Ground-state bootstrap of four capacitively coupled Josephson junctions

Superconducting islands 1, 2, 3 and 4 and the ground, 0, are joined by the junctions 1–4, 2–0, 2–4 and 3–0. A junction of the default area, 1, has capacitance C and Josephson energy 1, in units of e²/2C. A further capacitance C joins each of 1–2, 2–3 and 3–4. H = 4nᵀc⁻¹n + V, where c is the capacitance matrix in units of C, nⱼ = −i ∂/∂φⱼ counts Cooper pairs, with no cut-off, and
  V = −cos φ₂ − cos φ₃ − cos(φ₁ − φ₄) − cos(φ₂ − φ₄).
Bound the ground energy E₀ on both sides.

Bounds, including derived ones, are rounded outwards (lower ones down, upper ones up). Gaps and growth factors come from the printed numbers.

Here c = [2, −1, 0, −1; −1, 4, −1, −1; 0, −1, 3, −1; −1, −1, −1, 3], so the charging energy is (96n₁² + 96n₁n₂ + 72n₁n₃ + 120n₁n₄ + 52n₂² + 64n₂n₃ + 88n₂n₄ + 52n₃² + 80n₃n₄ + 76n₄²)/21. The ground state is invariant under (φ₁, φ₂, φ₃, φ₄) → (−φ₁, −φ₂, −φ₃, −φ₄). For an angle θ, write i[H, θ] = 2κm with [θ, m] = i, and V′ = i[m, V]. The stationarity of m sin tθ is the recursion 2κt⟨m cos tθ m⟩ = ⟨V′ sin tθ⟩ − ½κt³⟨cos tθ⟩. For instance, at t = 1:
  θ = φ₁ − φ₄: κ = 52/21, m = (9n₁ + n₂ − n₃ − 4n₄)/13, V′ = (sin φ₂ − sin φ₃ + 13 sin(φ₁ − φ₄) + 5 sin(φ₂ − φ₄))/13
    ⟨m cos θ m⟩ = (273 − 676⟨cos(φ₁ − φ₄)⟩ + 105⟨cos(φ₁ − φ₂)⟩ − 21⟨cos(φ₁ + φ₂ − φ₄)⟩ + 21⟨cos(φ₁ + φ₃ − φ₄)⟩ − 21⟨cos(φ₁ − φ₃ − φ₄)⟩ + 21⟨cos(φ₁ − φ₂ − φ₄)⟩ − 273⟨cos(2φ₁ − 2φ₄)⟩ − 105⟨cos(φ₁ + φ₂ − 2φ₄)⟩)/2704
  θ = φ₂: κ = 52/21, m = (12n₁ + 13n₂ + 8n₃ + 11n₄)/13, V′ = (13 sin φ₂ + 8 sin φ₃ + sin(φ₁ − φ₄) + 2 sin(φ₂ − φ₄))/13
    ⟨m cos θ m⟩ = (273 − 676⟨cos φ₂⟩ + 42⟨cos φ₄⟩ − 273⟨cos 2φ₂⟩ − 168⟨cos(φ₂ + φ₃)⟩ + 168⟨cos(φ₂ − φ₃)⟩ − 21⟨cos(φ₁ + φ₂ − φ₄)⟩ + 21⟨cos(φ₁ − φ₂ − φ₄)⟩ − 42⟨cos(2φ₂ − φ₄)⟩)/2704

For a real periodic F, H is the local energy ε = (H exp F)/exp F plus a positive form in the operators ∂ⱼ − ∂ⱼF. Take
  F = 0.27 cos φ₂ + 0.27 cos φ₃ + 0.27 cos(φ₁ − φ₄) + 0.32 cos(φ₂ − φ₄)
  ∂₁F = −0.27 sin(φ₁ − φ₄)
  ∂₂F = −0.27 sin φ₂ − 0.32 sin(φ₂ − φ₄)
  ∂₃F = −0.27 sin φ₃
  ∂₄F = 0.27 sin(φ₁ − φ₄) + 0.32 sin(φ₂ − φ₄)
  ε = (−38671 − 34800 cos φ₂ − 34800 cos φ₃ − 3456 cos φ₄ − 34800 cos(φ₁ − φ₄) − 8640 cos(φ₁ − φ₂) + 9477 cos 2φ₂ + 11664 cos(φ₂ + φ₃) − 41000 cos(φ₂ − φ₄) − 11664 cos(φ₂ − φ₃) + 9477 cos 2φ₃ + 1458 cos(φ₁ + φ₂ − φ₄) − 1458 cos(φ₁ + φ₃ − φ₄) + 1458 cos(φ₁ − φ₃ − φ₄) − 1458 cos(φ₁ − φ₂ − φ₄) + 3456 cos(2φ₂ − φ₄) − 3456 cos(φ₂ + φ₃ − φ₄) + 3456 cos(φ₂ − φ₃ − φ₄) + 9477 cos(2φ₁ − 2φ₄) + 8640 cos(φ₁ + φ₂ − 2φ₄) + 10240 cos(2φ₂ − 2φ₄))/105000
A sum of squares proves ε ≥ −1.56, so E₀ ≥ −1.56.

At level L, an operator O combines products of up to L of V's exponentials, and of up to L − 1 with one nⱼ. Every state has ⟨O†O⟩ ≥ 0, and the ground state is stationary and has ⟨O†[H, O]⟩ ≥ 0 too. The least and greatest ⟨H⟩ that they allow bound E₀, by exactly checked semidefinite duals. The gap is from the lower bound to the best trial energy, relative to the energy gained from V, −E₀ ≈ 0.827.

L | operators | lower, from ⟨O†O⟩ alone | lower | upper | gap | seconds
1 | 13 | −1.303 | −1.011 | none | 0.22 | 0.1
2 | 77 | −0.861 | −0.8341 | 1.671 | 0.0081 | 32

Trial states give E₀ ≤ −0.398 (a product state) and E₀ ≤ −0.8274 (all |nⱼ| ≤ 6). With constraints left out at level 2:

restriction | lower | distance from the best trial energy grows by
no exponential multiplies an nⱼ | −0.864 | ×5.5
no product of two exponentials | −0.882 | ×8.1
no new operator uses φ₃ | −0.879 | ×7.7

The constraints bound other means too. The last two columns are uncertified.

mean of | certified at level 2, with ⟨H⟩ ≤ the trial energy | an optimum of ⟨O†O⟩ ≥ 0 at level 1 | product state
cos(φ₁ − φ₄) | [0.340, 0.407] | 0.49 | 0.0028
cos φ₂ | [0.352, 0.425] | 0.51 | 0.39
cos(φ₂ − φ₄) | [0.415, 0.492] | 0.55 | 0.043
cos φ₃ | [0.352, 0.425] | 0.51 | 0.36

O = 0.2 sin φ₂ − 0.2 sin φ₃ + 0.3 sin(φ₁ − φ₄) − sin(φ₂ − φ₄) has zero mean, ⟨O[H, O]⟩ ≤ 1.108 and ⟨O²⟩ ≥ 0.482, so E₁ − E₀ ≤ 2.299 (diagonalization gives 1.575).